Raising a lower bound with T1 and T2 operators, a few at a time: one C–C σ and one π bond of triacetylene with its C5–C6 bond stretched to 1.35 Å

Triacetylene (C₆H₂, SMILES C#CC#CC#C, with its heavy atoms numbered from the left), with its C5–C6 bond stretched from 1.21 to 1.35 Å. We keep 4 electrons in 4 localized RHF/6-31G orbitals, and freeze the other 34. Filled in the mean field: 1 = σ(C5–C6), 2 = π(C5–C6). Empty: 3 = π*(C5–C6), 4 = σ*(C5–C6).

Let a_p and b_p remove an up and a down electron from orbital p, and E_pq = a_p†a_q + b_p†b_q. Then H = Σ h_pq E_pq + ½ Σ (pq|rs) (E_pq E_rs − δ_qr E_ps) is defined by these rounded integrals, with h_pq = h_qp and (pq|rs) = (qp|rs) = (rs|pq). Any others are set to zero. That can drop small repulsion integrals, apart from their mean field, which we add to h. With that and the rounding, this H is only a model of the active space. Energies are in millihartree.
h11 = −2598, h22 = −1776, h33 = −1519, h44 = −1337, h14 = −7, h23 = −18
(11|11) = 722, (11|22) = 501, (11|33) = 509, (11|44) = 699, (22|22) = 441, (22|33) = 456, (22|44) = 508, (33|33) = 492, (33|44) = 538, (44|44) = 726
(12|12) = 67, (13|13) = 29, (14|14) = 150, (23|23) = 137, (24|24) = 31, (34|34) = 48
(11|23) = 5, (22|14) = 4, (22|23) = 8, (33|14) = 3, (33|23) = 4, (44|23) = 4
(12|34) = 53, (13|24) = 30, (13|34) = 2, (14|23) = 109

E₀ is the lowest energy of this finite-basis H for 4 electrons with total spin 0. ⟨H⟩ is linear in the moments γ_pq = ⟨E_pq⟩ and Γ(pq|rs) = ⟨E_pq E_rs⟩ − δ_qr γ_ps, the spin-free one- and two-electron reduced density matrices (RDMs). As H is real, we can take the state to be real, with γ_pq = γ_qp and Γ(pq|rs) = Γ(rs|pq) = Γ(qp|sr). Minimizing ⟨H⟩ over all values of the moments that meet a chosen set of necessary conditions is a semidefinite program, and gives a lower bound (the variational 2-RDM method, or bootstrap).

Our operators are the excitations E_pq, the triplet excitations M_pq = √6 b_p†a_q, the singlet pairs S_pq = b_q a_p + b_p a_q, the triplet pairs T_pq = √6 a_q a_p, the hole pairs S† and T†, and c_p = √2 a_p and c†. The square roots only clear fractions. Averaging a state over all directions of its spin leaves γ and Γ unchanged, so we always do so, for trial states too. Then γ and Γ determine the averages of our operators' products, through ⟨a_p†a_q⟩ = γ_pq/2, ⟨a_p†b_r†b_s a_q⟩ = [2Γ(pq|rs) + Γ(ps|rq)]/6 and ⟨a_p†a_r†a_s a_q⟩ = [Γ(pq|rs) − Γ(ps|rq)]/6, and the same with a and b exchanged.

The N-representability conditions that we impose are:
- Sum rules, two for the number of electrons and one for the total spin: Σ γ_pp = 4, Σ_r Γ(pq|rr) = 3γ_pq and Σ_r Γ(pr|rq) = 0.
- The square O†O has ⟨O†O⟩ ≥ 0 for every real combination O of the operators in a chosen basis, so that their moment matrix ⟨A†B⟩ is positive semidefinite. It has a block for each type of operator, and the constant 1 counts as type E. Complete blocks give the P (S, T), Q (S†, T†) and G (E, M) conditions.

For a cubic operator O, the three-body terms cancel in the anticommutator {O†, O} = O†O + OO†, which we take as its square. So ⟨{O†, O}⟩ ≥ 0 is one more condition on the same moments (Erdahl). Cubic operators in the basis get blocks of their own, with entries ⟨{A†, B}⟩. The blocks Ec and Ma hold the products E_pq c_r (spin 1/2) and M_pq a_r (spin 3/2), and if complete they give the T2 condition. Sc and Ta hold S_pq c_r (spin 1/2) and T_pq a_r (spin 3/2), and give T1. Not all are independent, as S_pq c_r + S_qr c_p + S_rp c_q = 0.

This H is small enough to diagonalize, so we do that first. To make a trial state, we take the main kets of the exact lowest state, and optimize and round their amplitudes. This trial state, which we don't normalize, gives an upper bound. In its kets, pq creates the singlet pair a_p†b_q† + a_q†b_p†, and pp creates a_p†b_p†.
ψ = 1000|11 22⟩ − 178|11 33⟩ − 53|22 44⟩ + 27|12 34⟩ − 26|14 23⟩ + 16|33 44⟩ − 15|11 44⟩ − 14|22 33⟩
Its energy is U ≈ −5765.418, and its correlation energy, counted from its first ket, is 50. The orbitals hold 1.99, 1.93, 0.07 and 0.01 electrons. By the gap we mean U minus the lower bound, and by a gain or loss a rise or fall of the lower bound. We also use E₀ to judge our progress and decide when to stop.

We start with every linear and quadratic operator in the basis. The bound is then −5766.480.

At each step we look for single operators or small groups that would rule out the current minimizer, and shortlist them, mainly by cheap estimates that use ψ. We try each candidate by solving again, and keep the one that raises the bound most per operator. Those that we show or work through are picked afterwards: the winner, and a sample that favours large gains and violations. Choices are made before rounding, and ties or very near ties are broken arbitrarily. Gains, losses and computed bounds follow from the rounded gaps, so a very small gain or loss shows as zero. Moments, matrix entries, weights and other diagnostics are each rounded from unrounded values, so they can disagree in the last digits, or show as zero when small. Numbers are computed in floating point unless they are called proved. Proved bounds are rounded outwards, and the windows between them come from the printed numbers, as do percentages. By the minimizer we mean the optimal moments, taken near their analytic centre if they aren't unique.

Step 1. The gap is 1.062. We try 23 candidates, and show 11.
(a) The minimizer has Γ(13|31) = −0.073 (−0.069 in ψ; coefficient 29 in ⟨H⟩, counting every term with this moment) and Γ(22|33) = 0.005 (0.009 in ψ). For A = E13c2,
⟨{A†, A}⟩ = 2γ11 − Γ(11|22) + 2Γ(13|31) + Γ(22|33) = −0.0062
So O = A has ⟨{O†, O}⟩ = −0.0062, against 0.0016 in ψ.
Adding E13c2 gains 0.102.
(b) The minimizer has Γ(22|33) = 0.005 (0.009 in ψ) and Γ(33|44) = 0.0114 (0.0091 in ψ). For A = E42c3,
⟨{A†, A}⟩ = 2γ44 + Γ(22|33) + 2Γ(24|42) − Γ(33|44) = −0.0059
So O = A has ⟨{O†, O}⟩ = −0.0059, against 0.0016 in ψ.
Adding E42c3 gains 0.152.
(c) The minimizer has γ33 = 0.0731 (0.0697 in ψ) and Γ(22|33) = 0.005 (0.009 in ψ). For A = S13c2, B = S23c1 and C = S22c4,
⟨{A†, A}⟩ = 4 − 2γ11 − 2γ22 − 2γ33 + Γ(11|22) + 2Γ(11|33) + 2Γ(13|31) + Γ(22|33) = −0.006
⟨{A†, B}⟩ = −2 + γ11 + γ22 + γ33 − Γ(11|33) + Γ(12|21) − Γ(13|31) − Γ(22|33) − Γ(23|32) = 0.007, ⟨{B†, B}⟩ = 4 − 2γ11 − 2γ22 − 2γ33 + Γ(11|22) + Γ(11|33) + 2Γ(22|33) + 2Γ(23|32) = 0.013
⟨{A†, C}⟩ = −2Γ(12|34) − 2Γ(14|32) = −0.001, ⟨{B†, C}⟩ = 2Γ(14|32) = 0.073, ⟨{C†, C}⟩ = 8 − 8γ22 − 4γ44 + 4Γ(22|22) + 4Γ(22|44) = 0.29
So O = A − 0.9B + 0.2C has ⟨{O†, O}⟩ = −0.023, against 0.0046 in ψ.
Adding S13c2, S22c4 and S23c1 gains 0.138, and separately they gain 0.089, 0.000 and 0.000.
Gains from other candidates: M11a4 and M22a4 → 0.094; M21a2 → 0.003; M21a2 and M41a4 → 0.135; M31a3 and M41a4 → 0.135; S12c3 and S23c1 → 0.094; S13c2 → 0.089; S23c4 and S34c2 → 0.135; S24c3 → 0.125.
We keep E42c3, which takes two electrons from π(C5–C6) and π*(C5–C6) and puts one into σ*(C5–C6).

The dual solution is a certificate: it writes ⟨H⟩ as the bound plus nonnegative terms, such as weighted squares. A term's slack is its value in ψ, so the slacks add up to the gap and show where the bound, or ψ, falls short. In a tight certificate, an operator's square can therefore have a large weight only if the operator nearly annihilates ψ. A certificate's split into squares isn't unique, so squares that we quote in different places can come from different splits.

Step 2. The gap is 0.910. We try 30 candidates, and show 8.
Terms with most slack, taking at most one from each block: the square of E14 + 0.86 E23 + 0.23 E32 + 0.12 E41 + … with weight 213 has 0.26; the square of E42c3 with weight 85 has 0.14; the square of T23 + 0.9 T14 with weight 41 has 0.07.
(a) The minimizer has Γ(33|33) = 0.065 (0.062 in ψ). For A = M33a4, B = M12a3 and C = M11a4,
⟨{A†, A}⟩ = 3γ33 − 3Γ(33|33) − Γ(33|44) − 2Γ(34|43) = 0.004
⟨{A†, B}⟩ = Γ(12|43) + 2Γ(13|42) = −0.0063, ⟨{B†, B}⟩ = 3γ11 − 2Γ(11|22) − 2Γ(11|33) − Γ(12|21) − Γ(13|31) + Γ(22|33) − Γ(23|32) = 0.001
⟨{A†, C}⟩ = −Γ(11|33) − 2Γ(13|31) = 0.009, ⟨{B†, C}⟩ = Γ(12|43) − Γ(13|42) = −0.004, ⟨{C†, C}⟩ = 3γ11 − 3Γ(11|11) − Γ(11|44) − 2Γ(14|41) = 0.008
So O = A + 0.8B − 0.4C has ⟨{O†, O}⟩ = −0.0088, against 0.00015 in ψ.
Adding M11a4, M12a3 and M33a4 gains 0.453, though none of them helps alone.
(b) The minimizer has Γ(13|31) = −0.0712 (−0.0688 in ψ; coefficient 29 in ⟨H⟩) and γ33 = 0.0720 (0.0697 in ψ). For A = S13c2,
⟨{A†, A}⟩ = 4 − 2γ11 − 2γ22 − 2γ33 + Γ(11|22) + 2Γ(11|33) + 2Γ(13|31) + Γ(22|33) = −0.0018
So O = A has ⟨{O†, O}⟩ = −0.0018, against less than 0.00001 in ψ.
Adding S13c2 gains 0.064.
(c) The minimizer has Γ(22|33) = 0.0069 (0.0088 in ψ) and Γ(33|44) = 0.0101 (0.0091 in ψ). For A = E42c3, B = E41c4 and C = E34c2,
⟨{A†, A}⟩ = 2γ44 + Γ(22|33) + 2Γ(24|42) − Γ(33|44) = 0
⟨{A†, B}⟩ = Γ(12|43) = −0.0051, ⟨{B†, B}⟩ = 2γ44 + Γ(11|44) + 2Γ(14|41) − Γ(44|44) = 0.038
⟨{A†, C}⟩ = −Γ(34|34) = −0.007, ⟨{B†, C}⟩ = −Γ(14|32) = −0.036, ⟨{C†, C}⟩ = 2γ33 − Γ(22|33) + Γ(22|44) + 2Γ(34|43) = 0.16
So O = A + 0.2B + 0.1C has ⟨{O†, O}⟩ = −0.0018, against 0.00023 in ψ.
Adding E34c2 and E41c4 gains 0.185, and separately they gain 0.025 and 0.065.
Gains from other candidates: E24c3 → 0.079; E34c2 → 0.025; E41c4 → 0.065; S14c2 and S22c3 → 0.106; S24c3 → 0.001.
We keep M11a4, M12a3 and M33a4.

Step 3. The gap is 0.457. We try 28 candidates, and show 9.
Slack in each block or other part of the certificate, leaving out any that rounds to zero: E 0.320, M 0.028, S 0.028, S† 0.044, Ec 0.029, Ma 0.008.
Terms with most slack: the square of E14 + 0.55 E23 + 0.18 E32 + 0.1 E41 + … with weight 316 has 0.19.
(a) The minimizer has Γ(22|44) = 0.0183 (0.0188 in ψ) and Γ(24|42) = −0.0138 (−0.0135 in ψ; coefficient 31 in ⟨H⟩). For A = S24c1,
⟨{A†, A}⟩ = 4 − 2γ11 − 2γ22 − 2γ44 + Γ(11|22) + Γ(11|44) + 2Γ(22|44) + 2Γ(24|42) = −0.0022
So O = A has ⟨{O†, O}⟩ = −0.0022, against less than 0.00001 in ψ.
Adding S24c1 gains 0.046.
(b) The minimizer has Γ(33|33) = 0.0632 (0.0616 in ψ) and Γ(11|33) = 0.1312 (0.1295 in ψ). For A = M33a4, B = M12a3 and C = M21a3,
⟨{A†, A}⟩ = 3γ33 − 3Γ(33|33) − Γ(33|44) − 2Γ(34|43) = 0.0074
⟨{A†, B}⟩ = Γ(12|43) + 2Γ(13|42) = −0.0045, ⟨{B†, B}⟩ = 3γ11 − 2Γ(11|22) − 2Γ(11|33) − Γ(12|21) − Γ(13|31) + Γ(22|33) − Γ(23|32) = 0.0027
⟨{A†, C}⟩ = Γ(12|34) + 2Γ(14|32) = 0.0373, ⟨{B†, C}⟩ = −3Γ(12|12) = −0.012, ⟨{C†, C}⟩ = 3γ22 − 2Γ(11|22) + Γ(11|33) − Γ(12|21) − Γ(13|31) − 2Γ(22|33) − Γ(23|32) = 0.20
So O = A + 0.8B − 0.1C has ⟨{O†, O}⟩ = −0.0016, against 0.00049 in ψ.
Adding M21a3 gains 0.089.
Gains from other candidates: E34c2 → 0.009; E34c2 and E41c4 → 0.049; E41c4 → 0.013; M21a2 → 0.001; M21a3 and M31a2 → 0.175; M42a3 → 0.000; S24c3 → 0.067.
We keep M21a3, which takes two electrons from σ(C5–C6) and π*(C5–C6) and puts one into π(C5–C6).

Step 4. The gap is 0.368. We try 23 candidates.
As a check, we then solve for each operator not yet in block Ma, with these gains: M11a2 → 0.000; M11a3 → 0.000; M12a4 → 0.000; M13a4 → 0.000; M21a2 → 0.002; M21a4 → 0.000; M22a3 → 0.000; M22a4 → 0.000; M23a4 → 0.002; M31a2 → 0.086; M31a3 → 0.001; M31a4 → 0.000; M32a3 → 0.000; M32a4 → 0.002; M41a2 → 0.000; M41a3 → 0.000; M41a4 → 0.000; M42a3 → 0.000; M42a4 → 0.000; M43a4 → 0.000.
The best of these is also the best of our candidates. We keep M31a2, which takes two electrons from σ(C5–C6) and π(C5–C6) and puts one into π*(C5–C6). To see why M21a3 and M31a2 go together, note that M21a3|11 33⟩ = −M31a2|11 22⟩. These kets have amplitudes −178 and 1000 in ψ, so they cancel in M21a3 − 0.18 M31a2. Its square averages to 0.014 in ψ, against 0.20 for M21a3 alone. The new certificate has M31a2 in the square of M33a4 − 0.93 M21a3 + 0.86 M11a4 + 0.12 M31a2 + …, with weight 42, and its cross terms with M31a2 supply 27 of the coefficient 137 of Γ(23|23) in ⟨H⟩.

Step 5. The gap is 0.282. We try 22 candidates, and show 13.
Terms with most slack: the square of E14 + 0.27 E23 + 0.13 E32 + 0.07 E41 + … with weight 616 has 0.15; the square of S12† + 0.08 S34† + … with weight 249 has 0.044.
(a) The minimizer has Γ(24|42) = −0.0140 (−0.0135 in ψ; coefficient 31 in ⟨H⟩). For A = M21a2 and B = M41a4,
⟨{A†, A}⟩ = 3γ22 − Γ(11|22) − 2Γ(12|21) − 3Γ(22|22) = 0.0073
⟨{A†, B}⟩ = −Γ(22|44) − 2Γ(24|42) = 0.0086, ⟨{B†, B}⟩ = 3γ44 − Γ(11|44) − 2Γ(14|41) − 3Γ(44|44) = 0.0072
So O = A − B has ⟨{O†, O}⟩ = −0.0027, against 0.00001 in ψ.
Adding M21a2 and M41a4 gains 0.052, and separately they gain 0.010 and 0.002.
(b) The minimizer has γ33 = 0.0703 (0.0697 in ψ) and Γ(24|42) = −0.0140 (−0.0135 in ψ; coefficient 31 in ⟨H⟩). For A = S24c3,
⟨{A†, A}⟩ = 4 − 2γ22 − 2γ33 − 2γ44 + Γ(22|33) + 2Γ(22|44) + 2Γ(24|42) + Γ(33|44) = −0.0009
So O = A has ⟨{O†, O}⟩ = −0.00090, against 0.000004 in ψ.
Adding S24c3 gains 0.039.
Gains from other candidates: E32c4 and E34c2 → 0.006; E34c2 and E41c4 → 0.015; M21a2 → 0.010; M21a2 and M32a4 → 0.011; M23a4 → 0.006; M31a3 and M41a4 → 0.052; M32a4 → 0.008; M42a3 → 0.001; S11c4, S22c4 and S24c3 → 0.048; S12c4 and S14c2 → 0.026; S24c1 → 0.025.
We keep S24c3, which takes three electrons from π(C5–C6), π*(C5–C6) and σ*(C5–C6).

Step 6. The gap is 0.243. We try 23 candidates, and show 10.
Slack by part: E 0.145, M 0.004, S 0.038, S† 0.052, Ma 0.004.
(a) The minimizer has Γ(33|33) = 0.0621 (0.0616 in ψ) and Γ(14|32) = 0.0357 (0.0350 in ψ; coefficient 218 in ⟨H⟩). For A = M33a4, B = M21a3, C = M31a2 and D = M32a4,
⟨{A†, A}⟩ = 3γ33 − 3Γ(33|33) − Γ(33|44) − 2Γ(34|43) = 0.00805
⟨{A†, B}⟩ = Γ(12|34) + 2Γ(14|32) = 0.03615, ⟨{B†, B}⟩ = 3γ22 − 2Γ(11|22) + Γ(11|33) − Γ(12|21) − Γ(13|31) − 2Γ(22|33) − Γ(23|32) = 0.2014
⟨{A†, C}⟩ = Γ(13|24) − Γ(14|23) = 0.1594, ⟨{B†, C}⟩ = −3Γ(23|23) = 1.0340, ⟨{C†, C}⟩ = 3γ33 + Γ(11|22) − 2Γ(11|33) − Γ(12|21) − Γ(13|31) − 2Γ(22|33) − Γ(23|32) = 5.75
⟨{A†, D}⟩ = −3Γ(23|33) + Γ(23|44) − Γ(24|43) = −0.0112, ⟨{B†, D}⟩ = 0, ⟨{C†, D}⟩ = Γ(12|24) + Γ(13|34) − Γ(14|22) + 2Γ(14|33) = −0.007, ⟨{D†, D}⟩ = 3γ33 − 2Γ(22|33) + Γ(22|44) − Γ(23|32) − Γ(24|42) − 2Γ(33|44) − Γ(34|43) = 0.20
So O = A − 0.5B + 0.06C + 0.06D has ⟨{O†, O}⟩ = −0.00064, against 0.00077 in ψ.
Adding M32a4 gains 0.012.
(b) The minimizer has Γ(22|23) = −0.019 (0.000 in ψ; coefficient 16 in ⟨H⟩) and γ33 = 0.0701 (0.0697 in ψ). For A = S24c3 and B = S22c4,
⟨{A†, A}⟩ = 4 − 2γ22 − 2γ33 − 2γ44 + Γ(22|33) + 2Γ(22|44) + 2Γ(24|42) + Γ(33|44) = 0
⟨{A†, B}⟩ = 2γ23 − 2Γ(22|23) + 2Γ(24|43) = 0.0075, ⟨{B†, B}⟩ = 8 − 8γ22 − 4γ44 + 4Γ(22|22) + 4Γ(22|44) = 0.27
So O = A − 0.03B has ⟨{O†, O}⟩ = −0.00021, against 0.00024 in ψ.
Adding S22c4 gains 0.008.
(c) The minimizer has γ33 = 0.0701 (0.0697 in ψ) and Γ(24|42) = −0.01368 (−0.01346 in ψ; coefficient 31 in ⟨H⟩). For A = S24c3 and B = S33c4,
⟨{A†, A}⟩ = 4 − 2γ22 − 2γ33 − 2γ44 + Γ(22|33) + 2Γ(22|44) + 2Γ(24|42) + Γ(33|44) = 0
⟨{A†, B}⟩ = 2γ23 − 2Γ(23|33) − 2Γ(23|44) − 2Γ(24|43) = −0.037, ⟨{B†, B}⟩ = 8 − 8γ33 − 4γ44 + 4Γ(33|33) + 4Γ(33|44) = 7.67
So O = A + 0.005B has ⟨{O†, O}⟩ = −0.00018, against 0.00020 in ψ.
Adding S33c4 gains 0.007.
Gains from other candidates: M21a2 → 0.011; M21a2 and M31a3 → 0.013; M21a2 and M41a4 → 0.013; M23a4 → 0.010; M42a3 → 0.002; S13c2 and S33c1 → 0.010; S23c1 → 0.001.
We keep M32a4, which takes two electrons from π(C5–C6) and σ*(C5–C6) and puts one into π*(C5–C6).

Step 7. The gap is 0.231. We try 33 candidates, and show 4.
Gains from some candidates: M21a2 → 0.002; M23a4 and M31a3 → 0.003; S11c3, S12c4 and S44c3 → 0.007; S11c4 and S23c1 → 0.001.
A larger group can help where its members can't. So when progress is slow, we may also add many of a block's operators at once, and repeatedly drop those that the certificate needs least. Of the groups along the way that are small enough for one step (never over 14) and keep over 15% of the gain that the pruning starts with, we take the one that gains most per operator. Blocks that are hardly violated or lack fewer than four operators are left out. A dash means that the operators added gain too little to be worth pruning, or that pruning left no such group.
block | lowest eigenvalue if complete | missing operators | gain from all | group left by pruning | its gain | per operator
Ec | −0.0018 | 63 | 0.224 | E12c3, E14c1, E22c1, E22c4, E23c1, E31c2, E32c1, E33c4, E34c3, E41c1, E42c2, E44c4 | 0.092 | 0.0077
Ma | −0.0013 | 18 | 0.013 | M11a3, M12a4, M22a3, M41a2 | 0.007 | 0.0018
Sc | −0.0015 | 23 | 0.013 | S11c3, S12c4, S44c3 | 0.007 | 0.0023
We keep E12c3, E14c1, E22c1, E22c4, E23c1, E31c2, E32c1, E33c4, E34c3, E41c1, E42c2 and E44c4.

In tables, O combines the new operators, and perhaps some already in the basis, so that its square has a negative average at the minimizer.

Step 8. The gap is 0.139. We try 36 candidates, and show 7.
add | O | ⟨{O†, O}⟩ | in ψ | gain
E11c4 | (no short one found with round coefficients and a sizeable violation) | – | – | 0.012
E43c3 | E43c3 + 0.77 E12c3 − 0.7 E42c3 + 0.2 E34c3 + 0.13 E33c4 + 0.12 E42c2 | −0.00042 | 0.0016 | 0.003
M21a2 | M12a3 − 0.8 M21a2 + 0.5 M33a4 + 0.1 M32a4 | −0.0022 | 0.0015 | 0.005
M23a4 | M12a3 + 0.6 M33a4 − 0.12 M32a4 + 0.023 M23a4 | −0.00022 | 0.00024 | 0.004
M31a3 | M12a3 + 0.6 M33a4 + 0.4 M31a3 + 0.14 M32a4 | −0.0014 | 0.0012 | 0.005
S11c4, S22c4 | S24c3 + 0.8 S11c4 − 0.1 S22c4 | −0.0019 | 0.00068 | 0.001
S22c4, S23c1 | S24c3 + 0.4 S23c1 − 0.1 S22c4 | −0.00080 | 0.00088 | 0.003
We keep E11c4, which takes two electrons from σ(C5–C6) and σ*(C5–C6) and puts one into σ(C5–C6). Note that (E14c1)†|11 22⟩ = −0.5 (E11c4)†|11 22⟩. So this ket of ψ is annihilated by the adjoint of E14c1 + 0.5 E11c4. Its square averages to 0.028 in ψ, against 2.0 for E14c1 alone. The new certificate has E11c4 in the square of E44c4 + 0.47 E34c3 + 0.36 E14c1 + 0.27 E11c4 + …, with weight 279.

Step 9. The gap is 0.127. We try 26 candidates, and show 9.
Slack by part: E 0.068, S 0.038, S† 0.012, Ec 0.006, Ma 0.003.
Terms with most slack: the square of E14 + 0.09 E32 + 0.08 E23 + 0.06 E41 + … with weight 471 has 0.067; the square of S34 + 0.08 S12 + … with weight 117 has 0.021.
(a) The minimizer has Γ(33|44) = 0.0087 (0.0091 in ψ). For A = S14c3, B = S44c2 and C = S11c2,
⟨{A†, A}⟩ = 4 − 2γ11 − 2γ33 − 2γ44 + Γ(11|33) + 2Γ(11|44) + 2Γ(14|41) + Γ(33|44) = 0.02350
⟨{A†, B}⟩ = 2Γ(14|32) = 0.0703, ⟨{B†, B}⟩ = 8 − 4γ22 − 8γ44 + 4Γ(22|44) + 4Γ(44|44) = 0.2676
⟨{A†, C}⟩ = 2Γ(14|23) = −0.3080, ⟨{B†, C}⟩ = 4Γ(14|14) = −0.433, ⟨{C†, C}⟩ = 8 − 8γ11 − 4γ22 + 4Γ(11|11) + 4Γ(11|22) = 7.67
So O = A − 0.22B + 0.03C has ⟨{O†, O}⟩ = −0.00034, against 0.000036 in ψ.
Adding S11c2, S14c3 and S44c2 gains 0.033, though none of them helps alone.
(b) The minimizer has Γ(12|13) = 0.0008 (0.0000 in ψ; coefficient 0 in ⟨H⟩). For A = S24c3, B = S11c4 and C = S23c1,
⟨{A†, A}⟩ = 4 − 2γ22 − 2γ33 − 2γ44 + Γ(22|33) + 2Γ(22|44) + 2Γ(24|42) + Γ(33|44) = 0
⟨{A†, B}⟩ = −2Γ(12|13) = −0.0016, ⟨{B†, B}⟩ = 8 − 8γ11 − 4γ44 + 4Γ(11|11) + 4Γ(11|44) = 0.0032
⟨{A†, C}⟩ = γ14 − Γ(12|24) + Γ(13|34) − Γ(14|22) = −0.0002, ⟨{B†, C}⟩ = −2Γ(12|43) − 2Γ(13|42) = 0.0087, ⟨{C†, C}⟩ = 4 − 2γ11 − 2γ22 − 2γ33 + Γ(11|22) + Γ(11|33) + 2Γ(22|33) + 2Γ(23|32) = 0.023
So O = A + 0.9B − 0.3C has ⟨{O†, O}⟩ = −0.0028, against 0.00003 in ψ.
Adding S11c4 and S23c1 gains 0.002, and separately they gain 0.001 and 0.000.
Gains from other candidates: E21c2 → 0.003; E31c3 and E33c1 → 0.004; M21a2 → 0.003; M23a4 → 0.003; M31a3 → 0.003; M42a3 → 0.001; S11c4 and S22c4 → 0.002.
We keep S11c2, S14c3 and S44c2. The new certificate has S11c2 in the square of S14c3 − 0.22 S44c2 + 0.03 S11c2, with weight 112.

Steps 10 to 13, showing only what we keep:
step | gap | add | O | ⟨{O†, O}⟩ | in ψ | gain
10 | 0.094 | E24c2 | (no short one found with round coefficients and a sizeable violation) | – | – | 0.007
11 | 0.087 | E21c3 | (no short one found with round coefficients and a sizeable violation) | – | – | 0.015
12 | 0.072 | E31c3 | (no short one found with round coefficients and a sizeable violation) | – | – | 0.003
13 | 0.069 | E43c3 | (no short one found with round coefficients and a sizeable violation) | – | – | 0.005

With 28 operators added, the bound is −5765.482 and the gap is 0.064. We stop here, because little is left to gain in this way.

Gains from completing one block: Ec → 0.057; Ma → 0.008; Sc → 0.008; Ta → 0.000.
Completing every cubic block would leave a gap of 0.007.

To see which of the first 12 choices still matter, we take each out of the final basis in turn:
operators | gain when added | loss if removed now
E42c3 | 0.152 | 0.001
M11a4, M12a3, M33a4 | 0.453 | 0.015
M21a3 | 0.089 | 0.002
M31a2 | 0.086 | 0.002
S24c3 | 0.039 | 0.000
M32a4 | 0.012 | 0.000
E12c3, E14c1, E22c1, E22c4, E23c1, E31c2, E32c1, E33c4, E34c3, E41c1, E42c2, E44c4 | 0.092 | 0.167
E11c4 | 0.012 | 0.031
S11c2, S14c3, S44c2 | 0.033 | 0.054
E24c2 | 0.007 | 0.023
E21c3 | 0.015 | 0.010
E31c3 | 0.003 | 0.006

The sum-of-squares certificate for the conditions that we chose, rounded to rational numbers and verified in exact arithmetic, proves E₀ ≥ −5765.483. These are some of its main squares:
weight | operator | slack
83 | S33 + 0.18 S22 + … | 0.021
11 | S22† + 0.3 S11† + 0.18 S33† + 0.08 S23† + … | 0.003
843 | E44c4 + 0.62 E34c3 + 0.45 E14c1 + 0.4 E33c4 + … | 0.008
163 | S14c3 − 0.22 S44c2 + 0.03 S11c2 | 0.001
97 | E22c4 + 0.96 E24c2 + 0.79 E33c4 − 0.59 E12c3 + … | 0.007
24 | M11a4 + 0.46 M12a3 − 0.4 M33a4 − 0.21 M21a3 + … | 0.0002
Since S14c3 takes an electron from the nearly empty σ*(C5–C6), and its adjoint puts an electron into the nearly full σ(C5–C6), both nearly annihilate ψ, and its square averages to only 0.024 there.
Note that (E24c2)†|11 22⟩ = −0.5 (E22c4)†|11 22⟩. So this ket of ψ is annihilated by the adjoint of E24c2 + 0.5 E22c4. Its square averages to 0.004 in ψ, against 1.9 for E24c2 alone.
Since M12a3 puts an electron into the nearly full σ(C5–C6), and its adjoint puts an electron into the nearly full π(C5–C6), both nearly annihilate ψ, and its square averages to only 0.0024 there.

With the trial state, we have proved −5765.483 ≤ E₀ ≤ −5765.418, a window of 0.065, or 0.13% of ψ's correlation energy. Our earlier diagonalization gave E₀ ≈ −5765.422, so the lower bound is off by 0.061 and the upper by 0.004.